A ground-state bootstrap for a spin-½ chain with YIY, YXY, XZ and ZX terms

Each site n ∈ ℤ has a spin ½, with Pauli matrices Xₙ, Yₙ, Zₙ, and

H = Σₙ [−YₙYₙ₊₂ + 1.5 YₙXₙ₊₁Yₙ₊₂ − 0.5 (XₙZₙ₊₁ + ZₙXₙ₊₁)].

Without a trial state, bound ⟨YₙXₙ₊₁Yₙ₊₂⟩ and the energy per site, e, in every translation-invariant ground state.

Bounds are rounded outwards (lower ones down, upper ones up). Widths and percentages come from the printed bounds.

A ground state is stationary and no local operator A can lower its energy, so ⟨[H, A]⟩ = 0 and ⟨A†[H, A]⟩ ≥ 0. Here

[H, Xₙ] = 2i(−0.5Xₙ₋₁Yₙ − 0.5YₙXₙ₊₁ + Yₙ₋₂Zₙ + ZₙYₙ₊₂ − 1.5Yₙ₋₂Xₙ₋₁Zₙ − 1.5ZₙXₙ₊₁Yₙ₊₂),
[H, Yₙ] = 2i(0.5Xₙ₋₁Xₙ − 0.5Zₙ₋₁Zₙ + 0.5XₙXₙ₊₁ − 0.5ZₙZₙ₊₁ + 1.5Yₙ₋₁ZₙYₙ₊₁),
[H, Zₙ] = 2i(0.5Zₙ₋₁Yₙ + 0.5YₙZₙ₊₁ − Yₙ₋₂Xₙ − XₙYₙ₊₂ + 1.5Yₙ₋₂Xₙ₋₁Xₙ − 1.5Yₙ₋₁YₙYₙ₊₁ + 1.5XₙXₙ₊₁Yₙ₊₂).

A semidefinite program over locally translation-invariant density matrices on four spins gives only ⟨YₙXₙ₊₁Yₙ₊₂⟩ ≤ 1. Each line adds one equation, or the real part of one inequality, rescaled and with its strings translated to the origin. It was picked for its gain and brevity, from up to 12 violated ones tried at that step. Its value at the previous optimum and the program's new bound follow.
- A = Z₁: ⟨X₁Z₂ + Z₁X₂ + 4Y₁Y₃ − 9Y₁X₂Y₃⟩ ≥ 0 (was −9.00), and now ⟨YₙXₙ₊₁Yₙ₊₂⟩ ≤ 0.409.
- A = 2Y₁ − iZ₁: ⟨8Z₁ + 9X₁Z₂ + 9Z₁X₂ − 8Y₁Y₃ − 21Y₁X₂Y₃⟩ ≥ 0 (was −15.58), and now ⟨YₙXₙ₊₁Yₙ₊₂⟩ ≤ 0.338.
- A = Y₂ − iZ₂ − Z₁Y₂: ⟨X₁ − 2Z₁ − 2X₁Z₂ − 3Z₁X₂ − Y₁Y₃ + Z₁Z₃ + 9Y₁X₂Y₃ + 3Y₁Y₂Z₃ + Z₁X₂Z₃ + Z₁Z₂X₃⟩ ≤ −1 (was 0.85), and now ⟨YₙXₙ₊₁Yₙ₊₂⟩ ≤ 0.307.
- A = 2Z₁ + X₂ + iX₁Y₂: ⟨8X₁Z₂ − 4Y₁Y₂ + 2Z₁X₂ − 2X₁X₃ + 24Y₁Y₃ − 8Y₁Y₄ − 45Y₁X₂Y₃ + 12Y₁Y₂Z₃ + 12Y₁X₂Y₄⟩ ≥ 2 (was −7.14), and now ⟨YₙXₙ₊₁Yₙ₊₂⟩ ≤ 0.258.

Starting afresh from e ≤ 1.921:
- A = 2X₁ − X₁X₂: ⟨2Z₁ − 3X₁Z₂ − 3Z₁X₂ − 18Y₁Y₃ + 2X₁Z₂X₃ + 22Y₁X₂Y₃ + 4Y₁Y₃X₄ − 6Y₁X₂Y₃X₄⟩ ≤ 0 (was 35.12), and now e ≤ 0.615.
- A = Y₁ + Y₂ + iZ₁Z₂: ⟨2X₁Z₂ − Y₁Y₂ + 2Z₁X₂ + 2Y₁Y₃ − Z₁Z₃ − 3Y₁X₂Y₃⟩ ≥ 1 (was −2.70), and now e ≤ 0.112.
- A = 2X₁ + X₂ + 2X₁X₂: ⟨12Z₁ + 13X₁Z₂ + 13Z₁X₂ + 16Y₁Y₃ + 12X₁Z₂X₃ − 54Y₁X₂Y₃ + 8X₁Y₂Y₄ + 16Y₁Y₃X₄ − 12X₁Y₂X₃Y₄ − 24Y₁X₂Y₃X₄⟩ ≥ 0 (was −27.60), and now e ≤ 0.036.
No short condition was found that clearly improves ⟨YₙXₙ₊₁Yₙ₊₂⟩ ≥ −1.

The state may be averaged over complex conjugation and over the Pauli strings that commute with H, which settles many equations. With the remaining ones that fit the window (for single strings A within it), and the inequalities of all A on k adjacent spins, the bounds are as follows. Widths are those of e, relative to the estimate |e| ≈ 1.72814 from the trial state below.

spins | k | equations | ⟨YₙXₙ₊₁Yₙ₊₂⟩ | e | width / |e| | time
3 | 1 | 1 | −1 to 0.310 | −2.062 to 0.120 | 126% | 0.04 s
4 | 2 | 6 | −1 to 0.116 | −1.855 to −0.302 | 90% | 0.1 s
5 | 3 | 28 | −0.914 to −0.491 | −1.800 to −1.348 | 26% | 2 s
6 | 3 | 120 | −0.895 to −0.558 | −1.775 to −1.416 | 21% | 23 s

A matrix-product state of bond dimension 32 has ⟨YₙXₙ₊₁Yₙ₊₂⟩ = −0.8373 and proves e ≤ −1.72814. On five spins:

conditions | ⟨YₙXₙ₊₁Yₙ₊₂⟩
equations only | −0.914 to 0.926
equations, k = 1 | −0.914 to 0.207
equations, k = 2 | −0.914 to 0.098
equations, k = 3 | −0.914 to −0.491
e ≤ −1.72814 only | −0.943 to −0.558
equations, k = 3, e ≤ −1.72814 | −0.877 to −0.669

On five spins positivity alone gives e ≥ −1.800, and commutators add nothing to these digits. Without a trial state, the best bounds are −0.895 ≤ ⟨YₙXₙ₊₁Yₙ₊₂⟩ ≤ −0.558 and −1.775 ≤ e ≤ −1.416. They come from the first table's row for six spins. The programs' certificates are not printed.